Delsarte–Yudin bounds for 85 particles on the sphere S⁴ with the exponential repulsion exp(−2.5r)

N = 85 classical particles lie on the unit sphere in ℝ⁵, and r is the chord between two. The energy E sums exp(−2.5r) over all 3570 pairs, and E₀ is its minimum.

Bounds are rounded outwards (lower ones down, upper ones up). Gaps come from the printed bounds, and shares of the gap are rounded so that they add up.

Write exp(−2.5r) as f(t), with t = x·y = 1 − r²/2. The zonal polynomials of S⁴ are P₁ = t, P₂ = (5t² − 1)/4, P₃ = (7t³ − 3t)/4, P₄ = (21t⁴ − 14t² + 1)/8, P₅ = (33t⁵ − 30t³ + 5t)/8, P₆ = (429t⁶ − 495t⁴ + 135t² − 5)/64, P₇ = (715t⁷ − 1001t⁵ + 385t³ − 35t)/64, … By the addition theorem, each structure factor S_k = 1 + (2/85) Σ_pairs P_k(t) is a sum of squares. For h = Σ c_k P_k,
E = 3612.5 c₀ − 42.5 h(1) + Σ_pairs (f − h) + 42.5 Σ_(k≥1) c_k S_k,
so E₀ ≥ 3612.5 c₀ − 42.5 h(1) if h ≤ f and c₁, c₂, … ≥ 0.

Where should h touch f? The uniform moments are ⟨t^j⟩ = 0, 1/5, 0, 3/35, 0, 1/21, 0, 1/33, … If S₁ to S_m vanished, a particle's 84 partners would have Σ t^j = 85⟨t^j⟩ − 1 = −1, 16, −1, 44/7, −1, 64/21, −1, 52/33, … up to j = m. Rule m, the Gauss or Radau quadrature for these sums, puts w partners at each root t of a polynomial. As f's derivatives are nonnegative, its Hermite interpolant there is an h ≤ f. Each has c_k ≥ 0, and proves E₀ ≥ 42.5 Σ w f. The last column is the rule's own 1 + Σ w P_(m+1)(t), which no real configuration can make negative. All entries are calculated from the unrounded t and w.
m | polynomial | t (w) | f(t) | lower bound | S_(m+1)
1 | 84t + 1 | −0.012 (84) | 0.02854 | 101.8 | −20
2 | (t + 1)(83t − 15) | −1 (13.7), 0.181 (70.3) | 0.006738, 0.04076 | 125.6 | −22
3 | 79t² + 4t − 15 | −0.462 (40.71), 0.411 (43.29) | 0.01392, 0.06634 | 146.1 | −8.4
4 | (t + 1)(105t² − 22t − 15) | −1 (3.95), −0.287 (46.96), 0.497 (33.09) | 0.006738, 0.01810, 0.08147 | 151.83 | −8.4
5 | 91t³ + 14t² − 35t − 2 | −0.675 (17.78), −0.056 (42.98), 0.578 (23.24) | 0.01030, 0.02642, 0.1005 | 155.31 | −3.3
6 | (t + 1)(231t³ − 21t² − 77t + 3) | −1 (1.38), −0.554 (23.75), 0.039 (39.03), 0.606 (19.84) | 0.006738, 0.01219, 0.03123, 0.1086 | 156.093 | −1.9
7 | 147t⁴ + 84t³ − 70t² − 28t + 3 | −0.833 (5.52), −0.444 (24.7), 0.090 (35.29), 0.616 (18.5) | 0.008337, 0.01429, 0.03427, 0.1118 | 156.281 | 2.4
At m = 8, the rule has a root outside (−1, 1). Rule 7 has S₉ = 5.0, S₁₀ = −0.80, S₁₁ = −1.7, S₁₂ = 1.9, S₁₃ = 1.2.

For an explicit h of degree 7, round the nodes to −0.8, −0.8, −0.4, −0.4, 0.1, 0.1, 0.6, 0.6 (doubled where h is tangent). Calculated unrounded and shown to 6 decimals, f's divided differences are
order 0: 0.008709, 0.008709, 0.015248, 0.015248, 0.034941, 0.034941, 0.106878, 0.106878
order 1: 0.011475, 0.016348, 0.022781, 0.039385, 0.065108, 0.143874, 0.298733
order 2: 0.012183, 0.016083, 0.033208, 0.051446, 0.157532, 0.309717
order 3: 0.009749, 0.019028, 0.036476, 0.106086, 0.304369
order 4: 0.010311, 0.019386, 0.069611, 0.198283
order 5: 0.010084, 0.035875, 0.128672
order 6: 0.018422, 0.066284
order 7: 0.034187
h = 0.008709 + 0.011475(t + 0.8) + 0.012183(t + 0.8)² + 0.009749(t + 0.8)²(t + 0.4) + 0.010311(t + 0.8)²(t + 0.4)² + 0.010084(t + 0.8)²(t + 0.4)²(t − 0.1) + 0.018422(t + 0.8)²(t + 0.4)²(t − 0.1)² + 0.034187(t + 0.8)²(t + 0.4)²(t − 0.1)²(t − 0.6)
= 0.029132 + 0.051685t + 0.058399t² + 0.051223t³ + 0.042993t⁴ + 0.060527t⁵ + 0.073121t⁶ + 0.034187t⁷
= 0.047979 + 0.093229 P₁ + 0.096239 P₂ + 0.075057 P₃ + 0.048519 P₄ + 0.026276 P₅ + 0.010908 P₆ + 0.00306 P₇.
Here f − h = (t + 0.8)²(t + 0.4)²(t − 0.1)²(t − 0.6)² f⁽⁸⁾(ξ)/40320 ≥ 0, h(1) = 0.401267 and E₀ ≥ 156.27.

Rule 7 violates S₁₀ ≥ 0. Linear programs go further, with h ≤ f proved in interval arithmetic.
degree | k > 7 held at S_k ≈ 0 | nearest shells t (w) with w ≥ 0.01, uncertified | lower bound | next S_k ≤ −0.002 (k ≤ 24) | seconds
10 | 10 | −0.431 (24.28), 0.093 (34.94), 0.616 (18.44) | 156.286 | S₁₁ = −2.3 | 0.06
11 | 10, 11 | −0.253 (15.28), 0.12 (30.98), 0.619 (18.08) | 156.311 | S₁₂ = −0.54 | 0.07
12 | 10, 11, 12 | −0.199 (14.84), 0.13 (29.24), 0.619 (17.99) | 156.316 | S₁₉ = −0.22 | 0.08
19 | 10, 11, 12, 19 | −0.195 (14.71), 0.13 (29.11), 0.619 (17.98) | 156.316 | – | 0.1

The best of 1000 numerical descents has, numerically, 30 kinds of site, with t from −1 to 0.751. Its verified energy gives 156.316 ≤ E₀ ≤ 156.491. Random positions average 175.92, so the correlation energy (the amount that the upper bound saves) is 19.43. Relative to the correlation energy, the gap is 281% at degree 1, 159% at 2, 53% at 3, 24% at 4, 6.1% at 5, 2.0% at 6, 1.1% at 7, 1.1% at 10, 0.93% at 11, 0.90% at 12 and 0.90% at 19.

Of the remaining gap of 0.175, Σ (f − h) supplies 60.0% (all shares are uncertified, and from unrounded values). Here the trial's pairs are assigned to the relaxed optimum's nearest shell in t:
r | partners, relaxed | partners, trial | share of gap
0.872 | 18.0 | 19.04 | 50.5%
1.319 | 29.1 | 25.41 | 7.7%
1.546 | 14.7 | 17.27 | 0.4%
1.676 | 0.29 | 4.16 | under 0.1%
1.752 | 18.1 | 16.28 | 0.8%
1.926 | 3.48 | 0.82 | 0.1%
1.988 | 0.28 | 1.01 | 0.5%
The S_k supply 40.0%, with 4.2% from those that the next table leaves out. Forbidding P_k at degree 19 adds the last column to the relative gap. A 0 means zero within the solvers' tolerance.
k | c_k | relaxed S_k | trial S_k | share of gap | loss
1 | 0.0933 | 0 | 1.1×10⁻⁹ | under 0.1% | 569%
2 | 0.0965 | 0 | 1.9×10⁻⁵ | 0.1% | 243%
5 | 0.0264 | 0 | 0.0031 | 2.0% | 20%
6 | 0.0110 | 0 | 0.022 | 5.9% | 4.2%
7 | 0.00278 | 0 | 0.074 | 5.0% | 0.68%
8 | 0 | 3.1 | 4.4 | 0% | 0
9 | 0 | 3.2 | 0.21 | 0% | 0
10 | 0.000497 | 0 | 1.4 | 16.8% | 0.042%
12 | 0.000243 | 0 | 1.0 | 6.0% | 0.024%

No slack term can exceed the gap, so a ground state has every r ≥ 0.24 (by interval bounds on the last f − h; the trial's least is 0.705) and S₁ ≤ 0.175/(42.5c₁) ≤ 0.045, or |Σx| ≤ 2.0.